Consistent marginals for the spin-1 XYZ J₁–J₂ chain with a field along x

Each site n ∈ ℤ has a spin Sₙ of length 1 (ħ = 1), and

H = Σₙ [SˣₙSˣₙ₊₁ + 0.25 (SʸₙSʸₙ₊₁ + SʸₙSʸₙ₊₂) + 0.4 (SᶻₙSᶻₙ₊₁ + SᶻₙSᶻₙ₊₂) + SˣₙSˣₙ₊₂ − 3 Sˣₙ].

Bound the ground-state energy per site, e, by requiring a cluster's density matrix to look translation invariant.

Gaps and percentages come from the printed, rounded numbers, unless stated otherwise.

On S₁…S₄, sharing each term equally among its copies gives

K = (1/3) (Sˣ₁Sˣ₂ + Sˣ₂Sˣ₃ + Sˣ₃Sˣ₄) + (1/12) (Sʸ₁Sʸ₂ + Sʸ₂Sʸ₃ + Sʸ₃Sʸ₄) + (2/15) (Sᶻ₁Sᶻ₂ + Sᶻ₂Sᶻ₃ + Sᶻ₃Sᶻ₄) + (1/2) (Sˣ₁Sˣ₃ + Sˣ₂Sˣ₄) + (1/8) (Sʸ₁Sʸ₃ + Sʸ₂Sʸ₄) + (1/5) (Sᶻ₁Sᶻ₃ + Sᶻ₂Sᶻ₄) − (3/4) (Sˣ₁ + Sˣ₂ + Sˣ₃ + Sˣ₄),

whose translates add up to H. The lowest of the 81 levels of K is −1.9078. So e ≥ −1.908 (bounds are verified and rounded outwards). Averaged over translations, the true state has the same reduced density matrix (marginal) on S₁S₂S₃ and S₂S₃S₄, and minimizing ⟨K⟩ under that condition raises the bound to −1.721. To see what matters, each row below requires one more operator to have the same mean on all its copies in the cluster. Each was picked for its gain and simplicity, from up to 13 tried at that step.

operator | copies' means in the previous optimal density matrix | e ≥ | part of the full gain so far | lost if only this row is dropped (from unrounded values)
Sˣₙ | 0.99, 0.01, 0.01, 0.99 | −1.752 | 83% | 0.7%
(Sᶻₙ)²(Sᶻₙ₊₁)² | 0.38, 0.46, 0.38 | −1.749 | 85% | 3%
(Sᶻₙ)² | 0.63, 0.55, 0.55, 0.63 | −1.744 | 88% | 2%
Sˣₙ(Sˣₙ₊₁)² | 0.320, 0.305, 0.307 | −1.744 | 88% | 2%
(Sˣₙ)² | 0.953, 0.938, 0.943, 0.953 | −1.742 | 89% | 1%

The multipliers of these conditions add terms that cancel between translates. Rounded, they give the certificate

K′ = 0.335 Sˣ₁Sˣ₂ + 0.33 Sˣ₂Sˣ₃ + 0.335 Sˣ₃Sˣ₄ + 0.085 Sʸ₁Sʸ₂ + 0.08 Sʸ₂Sʸ₃ + 0.085 Sʸ₃Sʸ₄ + 0.135 Sᶻ₁Sᶻ₂ + 0.13 Sᶻ₂Sᶻ₃ + 0.135 Sᶻ₃Sᶻ₄ + 0.5 Sˣ₁Sˣ₃ + 0.5 Sˣ₂Sˣ₄ + 0.125 Sʸ₁Sʸ₃ + 0.125 Sʸ₂Sʸ₄ + 0.2 Sᶻ₁Sᶻ₃ + 0.2 Sᶻ₂Sᶻ₄ − 0.955 Sˣ₁ − 0.725 Sˣ₂ − 0.6 Sˣ₃ − 0.72 Sˣ₄ − 0.025 (Sᶻ₁)²(Sᶻ₂)² + 0.06 (Sᶻ₂)²(Sᶻ₃)² − 0.035 (Sᶻ₃)²(Sᶻ₄)² + 0.045 (Sᶻ₁)² − 0.055 (Sᶻ₂)² − 0.05 (Sᶻ₃)² + 0.06 (Sᶻ₄)² + 0.35 Sˣ₁(Sˣ₂)² − 0.115 Sˣ₂(Sˣ₃)² − 0.235 Sˣ₃(Sˣ₄)² + 0.115 (Sˣ₁)² − 0.225 (Sˣ₂)² − 0.075 (Sˣ₃)² + 0.185 (Sˣ₄)².

The lowest of the 81 levels of K′ is −1.7497. So e ≥ −1.750. The last row's −1.742 uses the multipliers before rounding, and the full −1.721 uses all the conditions, in separate certificates.

Matrix-product states of bond dimension χ give e ≤ −1.697 (χ = 2), −1.708 (χ = 4) and −1.709 (χ = 8 to 32). The best product state found has −1.6667, so the correlation energy is about 0.0423. The table's three lower bounds impose no condition, equal means for the terms of H, and equal marginals. The gap from the third to −1.709 is given relative to the correlation energy.

cluster | states | no condition | terms of H | marginals | gap | time
S₁S₂S₃ | 27 | −2.184 | −1.827 | −1.819 | 260% | 0.03 s
S₁…S₄ | 81 | −1.908 | −1.748 | −1.721 | 28% | 0.2 s

Hence −1.721 ≤ e ≤ −1.709. The lower bound comes from the marginals on S₁…S₄, by a separate certificate that is not printed. On S₁…S₄, operators outside H close 69% of the gap left at −1.748.

uncertified mean (a selection) | optimum on 4 spins | trial state
SˣₙSˣₙ₊₁ | −0.305 | −0.312
SʸₙSʸₙ₊₁ | −0.057 | −0.052
SᶻₙSᶻₙ₊₁ | −0.064 | −0.059
SˣₙSˣₙ₊₂ | −0.315 | −0.314
SʸₙSʸₙ₊₂ | −0.103 | −0.063
SᶻₙSᶻₙ₊₂ | −0.117 | −0.074
Sˣₙ | 0.329 | 0.334
(Sᶻₙ)²(Sᶻₙ₊₁)² | 0.288 | 0.274

The optimum has entropy 1.80 bits on S₁…S₄ but 1.94 on S₁S₂S₃, a drop that no translation-invariant state can have.

With coefficient g on O = Sˣₙ, equal marginals within S₁…S₄ and freshly optimized trial states with χ ≤ 16 give:

g | e ≥ | e ≤ | product state | gap | ⟨O⟩ at the optimum | in the trial state
−0.75 | −1.181 | −1.048 | −1.000 | 277% | 0.0003 | 0.0003
−1.5 | −1.240 | −1.209 | −1.167 | 74% | 0.290 | 0.333
−3 | −1.721 | −1.709 | −1.6667 | 28% | 0.329 | 0.334
−4.5 | −2.560 | −2.526 | −2.516 | 340% | 0.750 | 0.864
−6 | −4.00259 | −4.00204 | −4.00000 | 27% | 0.999 | 0.999